Testing the correlations of four spins 1

Let Cᵢⱼ = ⟨Sᵢ·Sⱼ⟩, with ħ = 1. Does any state have these values?
  (a) C₁₂ = −1.2, C₁₃ = 0, C₁₄ = −0.8, C₂₃ = −0.7, C₂₄ = 0, C₃₄ = −1.2
  (b) C₁₂ = −1.3, C₁₃ = −0.1, C₁₄ = −0.5, C₂₃ = −0.7, C₂₄ = −0.1, C₃₄ = −1.4
  (c) C₁₂ = −0.6, C₁₃ = 0, C₁₄ = −1.7, C₂₃ = −0.9, C₂₄ = −0.1, C₃₄ = −0.8
  (d) C₁₂ = −0.3, C₁₃ = −0.9, C₁₄ = 0.2, C₂₃ = 0.1, C₂₄ = −0.9, C₃₄ = −0.3

(a) Each lies in a pair's range, [−2, 1]. The total spin S of a group fixes Σ Sᵢ·Sⱼ over its pairs at [S(S+1) − Σ s(s+1)]/2, and two groups with largest spins a ≥ b have a scalar product of at least −b(a + 1). So sums of C have floors, which the tables test on each group of sites.

For three sites, the sum over all pairs is at least (0 − 3·2)/2, at S = 0. The sum from each site in turn to the rest, such as C₁₂ + C₁₃, is at least (−1)·3.
sites | all pairs ≥ −3 | each site with the rest ≥ −3
1 2 3 | −1.9 | −1.2, −1.9, −0.7
1 2 4 | −2 | −2, −1.2, −0.8
1 3 4 | −2 | −0.8, −1.2, −2
2 3 4 | −1.9 | −0.7, −1.9, −1.2

For four sites, the sum over all pairs is at least (0 − 4·2)/2, at S = 0. The sum from each site in turn to the rest, such as C₁₂ + C₁₃ + C₁₄, is at least (−1)·4. The three ways of splitting them into two pairs give sums such as C₁₃ + C₁₄ + C₂₃ + C₂₄, of at least (−2)·3.
sites | all pairs ≥ −4 | each site with the rest ≥ −4 | two against two ≥ −6
1 2 3 4 | −3.9 | −2, −1.9, −1.9, −2 | −1.5, −3.9, −2.4

All pass, which alone proves nothing. They belong to the mixture of 60% (1,2)(3,4), 30% (1,4)(2,3) and 10% (1,4)↓₂↑₃, where (i,j) is a singlet and an arrow a fully polarized spin.

(b) Each lies in a pair's range, [−2, 1].

sites | all pairs ≥ −3 | each site with the rest ≥ −3
1 2 3 | −2.1 | −1.4, −2, −0.8
1 2 4 | −1.9 | −1.8, −1.4, −0.6
1 3 4 | −2 | −0.6, −1.5, −1.9
2 3 4 | −2.2 | −0.8, −2.1, −1.5

sites | all pairs ≥ −4 | each site with the rest ≥ −4 | two against two ≥ −6
1 2 3 4 | −4.1 | −1.9, −2.1, −2.2, −2 | −1.4, −3.9, −2.9

So no state has them: C₁₂ + C₁₃ + C₁₄ + C₂₃ + C₂₄ + C₃₄ = −1.3 − 0.1 − 0.5 − 0.7 − 0.1 − 1.4 = −4.1 is 2.5% beyond its floor.

(c) Each lies in a pair's range, [−2, 1].

sites | all pairs ≥ −3 | each site with the rest ≥ −3
1 2 3 | −1.5 | −0.6, −1.5, −0.9
1 2 4 | −2.4 | −2.3, −0.7, −1.8
1 3 4 | −2.5 | −1.7, −0.8, −2.5
2 3 4 | −1.8 | −1, −1.7, −0.9

sites | all pairs ≥ −4 | each site with the rest ≥ −4 | two against two ≥ −6
1 2 3 4 | −4.1 | −2.3, −1.6, −1.7, −2.6 | −2.7, −4, −1.5

So no state has them: C₁₂ + C₁₃ + C₁₄ + C₂₃ + C₂₄ + C₃₄ = −0.6 − 1.7 − 0.9 − 0.1 − 0.8 = −4.1 is 2.5% beyond its floor.

(d) Each lies in a pair's range, [−2, 1].

sites | all pairs ≥ −3 | each site with the rest ≥ −3
1 2 3 | −1.1 | −1.2, −0.2, −0.8
1 2 4 | −1 | −0.1, −1.2, −0.7
1 3 4 | −1 | −0.7, −1.2, −0.1
2 3 4 | −1.1 | −0.8, −0.2, −1.2

sites | all pairs ≥ −4 | each site with the rest ≥ −4 | two against two ≥ −6
1 2 3 4 | −2.1 | −1, −1.1, −1.1, −1 | −1.5, −0.3, −2.4

All pass. They belong to the mixture of 60% ↓₁↑₂↑₃↓₄, 30% ↓₁↓₂↑₃↑₄ and 10% (2,3)↓₁↑₄.